Order of two Bloch levels at Γ in a hexagonal lattice with plane group p6

A particle in the infinite continuum has H = −∇² + V, with

V = 0.8 C₁ + 0.8 C₂ − 0.6 C₃
C₁ = cos x + cos y + cos(x − y)
C₂ = cos 2x + cos 2y + cos(2x − 2y)
C₃ = cos(3x − 2y) + cos(2x + y) + cos(x − 3y)

The coordinates are the phases bᵢ·r of the cell's reciprocal basis, so ∇² = ∂x² + ∂x∂y + ∂y², with energies in units of ħ²b₁²/2m. Reciprocal vectors G = (h, j) have integer entries, and |G|² = h² + hj + j².

At Bloch vector k = (0, 0), sector A is odd under (x, y) → (y, −x + y). Sector B is even under (y, −x + y). Bound their lowest levels, E_A and E_B, and Δ = E_B − E_A.

Bounds are rounded outwards (lower ones down, upper ones up), and each term in a sum's upper bound is rounded up. Percentages and bounds on Δ come from the printed numbers.

Term by term V ≥ −(0.8×3 + 0.8×3 + 0.6×3) = −6.6, and subdividing the cell proves V ≥ v = −2.81.

Sector A has symmetrized waves of kinetic energy 1, 3, 4, …, of which eight are needed.

function | kinetic energy t | mean square
f₁ = sin x − sin y − sin(x − y) | 1 | 3/2
f₂ = sin(2x − y) − sin(x − 2y) − sin(x + y) | 3 | 3/2
f₃ = sin 2x − sin 2y − sin(2x − 2y) | 4 | 3/2
f₄ = sin(3x − y) − sin(2x − 3y) − sin(x + 2y) | 7 | 3/2
f₅ = sin(3x − 2y) − sin(2x + y) − sin(x − 3y) | 7 | 3/2
f₆ = sin 3x − sin 3y − sin(3x − 3y) | 9 | 3/2
f₇ = sin(4x − 2y) − sin(2x − 4y) − sin(2x + 2y) | 12 | 3/2
f₈ = sin(4x − 3y) − sin(3x + y) − sin(x − 4y) | 13 | 3/2

C₁f₁ = −f₁ + (1/2) f₃
C₂f₁ = −(1/2) f₁ − (1/2) f₄ + (1/2) f₅ + (1/2) f₆
C₃f₁ = (1/2) f₂ + (1/2) f₃ − (1/2) f₄ − (1/2) f₆ + (1/2) f₇ − (1/2) f₈
Vf₁ = −1.2 f₁ − 0.3 f₂ + 0.1 f₃ − 0.1 f₄ + 0.4 f₅ + 0.7 f₆ − 0.3 f₇ + 0.3 f₈

So f₁ has energy θ = 1 − 1.2 = −0.2, and squared couplings (after normalization) w₂ = 0.3² = 0.09, w₃ = 0.1² = 0.01, w₄ = 0.1² = 0.01, w₅ = 0.4² = 0.16, w₆ = 0.7² = 0.49, w₇ = 0.3² = 0.09 and w₈ = 0.3² = 0.09. W = V − v is nonnegative with mean 1.61 in f₁, so Cauchy–Schwarz gives W ≥ |Wf₁⟩⟨Wf₁|/⟨f₁, Wf₁⟩ (Aronszajn). This rank-one term lifts the lowest level of −∇² + v from −1.81 to at least E, for any E between that and the next level, 0.19, at which Σ w/(t + v − E) ≤ 1.61²/(E + 1.81) − 1.61. At E = −0.44 the left side is 0.09/0.63 + 0.01/1.63 + 0.17/4.63 + 0.49/6.63 + 0.09/9.63 + 0.09/10.63 ≤ 0.143 + 0.007 + 0.037 + 0.074 + 0.010 + 0.009 = 0.280 and the right is at least 0.282, so E_A ≥ −0.44. V averages 0 in f₆, so f₁ + u f₆ has energy (−0.2 + 1.4 u + 9 u²)/(1 + u²), and u = −0.076 gives E_A ≤ −0.25.

Sector B starts at t = 0, 1, 3, …, of which four are needed.

function | t | mean square
g₁ = 1 | 0 | 1
g₂ = cos x + cos y + cos(x − y) | 1 | 3/2
g₃ = cos 2x + cos 2y + cos(2x − 2y) | 4 | 3/2
g₄ = cos(3x − 2y) + cos(2x + y) + cos(x − 3y) | 7 | 3/2

C₁g₁ = g₂
C₂g₁ = g₃
C₃g₁ = g₄
Vg₁ = 0.8 g₂ + 0.8 g₃ − 0.6 g₄

Here θ = 0, and w₂ = 0.8²×(3/2) = 0.96, w₃ = 0.8²×(3/2) = 0.96 and w₄ = 0.6²×(3/2) = 0.54. Now W has mean 2.81, and E = −1.97 lies between −2.81 and −1.81. The sum is 0.96/0.16 + 0.96/3.16 + 0.54/6.16 ≤ 6.000 + 0.304 + 0.088 = 6.392, against 2.81²/0.84 − 2.81 ≥ 6.59, so E_B ≥ −1.97. V averages 1.2 in g₂, so g₁ + u g₂ has energy (2.4 u + 3.3 u²)/(1 + 1.5 u²), and u = −0.31 gives E_B ≤ −0.37.

So far −1.72 ≤ Δ ≤ 0.07, which leaves the order open. Now let P project on a sector's n functions of least kinetic energy, listed above or not. Ritz's upper bound ignores the rest. Schur's lower bound keeps the couplings to them, but lowers V to −2.81 among them. Aronszajn's lowers W = V + 2.81 ≥ 0 to WP(PWP)⁻¹PW, and also bounds the second level, which Temple's inequality needs.

sector | n | Ritz (upper) | Schur | Aronszajn | Temple | (upper − best lower)/splitting | time
A | 1 | −0.20 | −0.48 | −0.44 | −1.92 | 65% | 4 ms
A | 3 | −0.22 | −0.36 | −0.35 | −0.54 | 35% | 3 ms
A | 7 | −0.309 | −0.325 | −0.324 | −0.364 | 4.0% | 3 ms
A | 16 | −0.32122 | −0.32139 | −0.32138 | −0.32267 | 0.043% | 3 ms
A | 37 | −0.32136780 | −0.32136782 | −0.32136782 | −0.32136796 | 5.4×10⁻⁶% | 6 ms
B | 1 | 0.00 | −2.31 | −1.97 | no bound | 531% | 2 ms
B | 3 | −0.44 | −0.96 | −0.87 | −1.19 | 116% | 3 ms
B | 7 | −0.6859 | −0.6935 | −0.6931 | −0.7284 | 1.9% | 3 ms
B | 16 | −0.692014 | −0.692073 | −0.692071 | −0.692712 | 0.015% | 4 ms
B | 36 | −0.69206660 | −0.69206662 | −0.69206662 | −0.69206675 | 5.4×10⁻⁶% | 5 ms

Hence −0.37069882 ≤ Δ ≤ −0.37069878, and B is lower. Among all the levels at this k (uncertified), E_A is band 2 and E_B is band 1.

First-order perturbation theory gives Δ = 0.2, with the wrong sign. Second order gives −0.2 − 0.09/2 − 0.01/3 − 0.17/6 − 0.49/8 − 0.09/11 − 0.09/12 ≈ −0.3536 for A, which is provably too low, by about 8.7% of |Δ|. For B it gives 0 − 0.96/1 − 0.96/4 − 0.54/7 ≈ −1.2771, which is provably too low, by about 158% of |Δ|.

Against E_A ≈ −0.32137, at n = 7 the Ritz value, −0.30979, is 0.01158 too high and the Schur bound, −0.32457, is 0.00320 too low. The omitted part of the state has mean kinetic energy 13.2 and mean potential 0.03 (uncertified), where the bound assumes −2.81. Giving every omitted function the least of their kinetic energies, 13, makes the Schur bound −0.32498, which multiplies its error by 1.1. Using the floor −6.6 instead makes the Schur bound −0.33297, which multiplies its error by 3.6.